From density inequalities to an energy bound: Ti¹⁷⁺

Ti¹⁷⁺ (boron-like titanium) has 5 electrons and a fixed nucleus, with H = Σᵢ(−½∇ᵢ² − 22/rᵢ) + W (continuum, nonrelativistic, atomic units), where W sums 1/rᵢⱼ over 10 pairs. A state with density ρ has kinetic energy T ≥ K∫ρ^(5/3) with K = 2.235 (Lieb–Thirring, with Frank, Hundertmark, Jex and Nam's constant), and ⟨W⟩ ≥ D(ρ) − C∫ρ^(4/3) with C = 1.68 (Lieb–Oxford), where D is the Hartree energy. Use them to bound Ti¹⁷⁺'s lowest energy E.

Bounds are rounded outwards (lower ones down, upper ones up). Gaps and percentages come from the printed numbers.

The Hartree–Fock determinant 1s² 2s² 2p ²P° gives E ≤ −615.8. It has T = 615.9 against K∫ρ^(5/3) = 421.0, and a repulsion 20.0 below its Hartree energy against the allowance C∫ρ^(4/3) = 40.0 (ρ spherically averaged). So Lieb–Thirring gives away 194.9, or 32% of T, and Lieb–Oxford 20.0.

Without W, Lieb–Thirring gives E ≥ −1.471 × 22² × 5^(1/3) ≥ −1218, where the exact shells give −22²(2/2 + 3/8) ≥ −665.5. To keep W, use D(ρ) ≥ ∫Vρ − D(σ), which drops D(ρ − σ) ≥ 0. Here σ is a sum of Gaussians of charges q and radii a, with the potential V = Σq erf(r/a)/r. Then E ≥ 5μ − D(σ) + ∫min[Kρ^(5/3) − Cρ^(4/3) − (22/r − V + μ)ρ], minimized over ρ at each point. With (q, a) = (0.15, 0.0071), (0.95, 0.033), (3.54, 0.11), (0.36, 0.17) and μ = −60, E ≥ −1169. That is still 503.5 below the bare shells.

Instead, apply Lieb–Thirring only to a share ε of T, just to tame the concave term, and keep the rest exact. As f(ρ) = εKρ^(5/3) − Cρ^(4/3) ≥ −C²ρ/(4εK), that costs about εT + 5C²/(4εK) = 615.9ε + 1.58/ε, which suggests ε ≈ 0.051. The full bound is best at ε = 0.049, which leaves 5 electrons in h = −0.4755∇² − 22/r + V − C²/(0.196K), a shift of about 6.44. Then (q, a) = (1.58, 0.044), (3.37, 0.22) gives D(σ) ≤ 70.01 (the unrounded sum of self-energies near 22.6, 20.6 and a cross term near 26.8) and, per electron, the lower bounds 1s² −219.11, 2s² −50.98, 2p −48.86, so E ≥ −589.04 − 70.01 ≥ −659.1.

A better line under f is a tangent to its convex envelope g, taken at the local value of σ: f(ρ) ≥ g(σ) + g′(σ)(ρ − σ). For ε = 0.064, g = f above ρ = (C/(2εK))³ = 203, where the determinant has about 1.5 electrons. Now h = −0.468∇² − 22/r + V + g′(σ), with (q, a) = (0.03, 0.013), (0.41, 0.03), (1.31, 0.057), (3.23, 0.23). The tables give its terms at a few radii (adding V's parts as rounded), and then its filled levels beside the unscreened ones.

r | σ | V | g′(σ)
0.05 | 804 | 0.6 + 8.0 + 20.6 + 15.6 = 44.8 | −0.216
0.1 | 98 | 0.3 + 4.1 + 12.9 + 14.9 = 32.2 | −4.93
0.2 | 22.4 | 0.1 + 2.0 + 6.5 + 12.6 = 21.2 | −4.93
0.5 | 0.423 | 0.06 + 0.82 + 2.62 + 6.45 = 9.95 | −4.93

subshell | electrons | −22²/(1.872n²) | determinant's orbital energy | level ≥
1s | 2 | −259 | −216 | −215.06
2s | 2 | −64.6 | −46.0 | −49.70
2p | 1 | −64.6 | −44.6 | −48.03

With D(σ) ≤ 70.03 (the unrounded sum of self-energies near 0.0276, 2.24, 12.0, 18.1 and cross terms near 0.424, 0.759, 0.475, 9.41, 6.44, 20.1) and ∫[σg′(σ) − g(σ)] ≤ 7.68, E ≥ −577.55 − 70.03 − 7.68 ≥ −655.3. Other shares, with σ refitted, give:

ε | constant shift: E ≥ | tangent: E ≥ | gain
0.02 | −687.2 | −687.2 | none
0.03 | −667.2 | −667.0 | 0.2
0.1 | −678.2 | −659.0 | 19.2
0.3 | −856.9 | −705.3 | 151.6

Evaluating each step in the determinant splits the gap (uncertified):

step | constant, ε = 0.049 | tangent, ε = 0.064
Lieb–Oxford | 20.00 | 20.00
Lieb–Thirring on εT | 9.55 | 12.47
replacing f by a line | 12.82 | 6.27
D(ρ − σ) | 0.11 | 0.03
the rest (orbital relaxation, mesh and rounding) | 0.82 | 0.73

The pointwise, constant and tangent bounds miss the determinant by 90%, 7.0% and 6.4% of its energy. In the last, Lieb–Oxford causes 51% of the gap. The bound −655.3 closes 21% of the bare shells' gap. Onsager's smearing, which needs no share of T, gives the best bound, E ≥ −630.2. The pointwise, constant and tangent bounds took 0.5, 0.5 and 3 seconds, but the constant one started from the σ of Onsager's bound, which took 0.8.